How strongly is ³⁹K⁺–¹³²Xe bound?

Let ρ = r/(3.5 Å) > 0 be the scaled separation in ³⁹K⁺–¹³²Xe, and u = 1/ρ. At rotational quantum number J, in cm⁻¹,

H = −B d²/dρ² + BJ(J + 1)u² + V, B = 0.04575, V = −2080u⁴ + 5060u⁶ − 20350u⁸ + 27100u¹⁰ − 13640u¹² + 2480u¹⁴.

B belongs to the reduced mass 30.08 daltons. V was fitted to counterpoise-corrected CCSD(T) energies in a diffuse triple-zeta basis from 3.0 to 7.8 Å (rms error 0.5% of the depth), so its coefficients are not the true long-range constants. The rounded numbers define H, whose continuum starts at 0.

Bound the lowest energy E at J = 0, and find the highest J at which H has a negative eigenvalue. All claims are about this model, not about experiment.

Bounds, including the tabulated min U and any figure marked "at least" or "at most", are rounded outwards (lower ones down, upper ones up). The percentages below come from the printed numbers.

V is lowest at u = 0.9821 (r = 3.564 Å), so E ≥ −1441.17. The harmonic quantum there is 74.89. For any W(u), H = B(−d/dρ + W)(d/dρ + W) + U at J = 0, with U = V − 0.04575(W² + u² dW/du), so E ≥ min U. The wall 2480u¹⁴ keeps U bounded below only if W has degree at most 7, with a top coefficient of at most 233 in size. With a constant and one power, the bounds and their slack (the distance to the best upper bound below, −1404.00996) are:

W | min U | slack/zero-point energy (37.2)
176 − 180u | −1434 | 81%
176 − 184u² | −1426 | 59%
176 − 188u³ | −1418 | 38%
175.5 − 191u⁴ | −1409.5 | 15%
126 − 138.6u⁵ | −1413.1 | 24%
82 − 92u⁶ | −1420 | 43%
53 − 60u⁷ | −1425 | 56%

The best of these has U ≈ −1409.111 + 987.126u⁴ + 34.953u⁵ + 5060.000u⁶ − 22019.006u⁸ + 27100.000u¹⁰ − 13640.000u¹² + 2480.000u¹⁴, with minima −1409.11 at u = 0 and −1409.46 at u = 0.98. Each row below adds the power for which the search found the highest bound (the time is for its last solution alone):

added | W | min U | slack | time
u | 165.65 + 31.1u − 213.2u⁴ | −1407.2 | 8.6% | 200 ms
u⁷ | 24.00202 + 286.52991u − 372.8612u⁴ + 44.24183u⁷ | −1404.01097 | 0.0027% | 500 ms

From above, ρ^844 exp(−825.7ρ) has ⟨uⁿ⟩ = 1651.4ⁿ(1688 − n)!/1688!. Its kinetic energy is 18.4893 and ⟨V⟩ = −1912.1742 + 4476.0301 − 17362.7194 + 22354.6156 − 10904.1503 + 1925.9494, so E ≤ −1403.959. With the same exponential, Ritz's method gives −1404.0097 with ρ^843 to ρ^846 and −1404.00996 with ρ^841 to ρ^850. The dissociation energy of ³⁹K⁺–¹³²Xe thus lies in [1404.00996, 1404.01097] cm⁻¹, at least 97.4% of the well's depth. The harmonic level, min V plus half the quantum or −1403.725, is too high by at least 0.28.

Rotation unbinds the pair once 0.04575J(J + 1) + U/u² ≥ 0 everywhere. With W = 0, V/u² ≥ −1580.042, which rules out J ≥ 186. With W = 180.4u − 232u⁴,

U/u² ≈ −1497.1486 − 2080.0000u² + 3871.9872u³ + 5060.0000u⁴ − 22812.4480u⁶ + 27100.0000u⁸ − 13640.0000u¹⁰ + 2480.0000u¹² ≥ −1555.1089,

and 0.04575·184·185 = 1557.33 rules out J ≥ 184. At J = 183, 60 powers of ρ give an energy of at most −9.09. So the last bound rotational level of ³⁹K⁺–¹³²Xe has J = 183.

Gaps and ratios use the printed bounds unless stated. Intermediate decimals and uncertified values are each rounded from full precision, but the harmonic level uses the printed min V and quantum. The final lower bound is that of the W with 4 adjustable terms.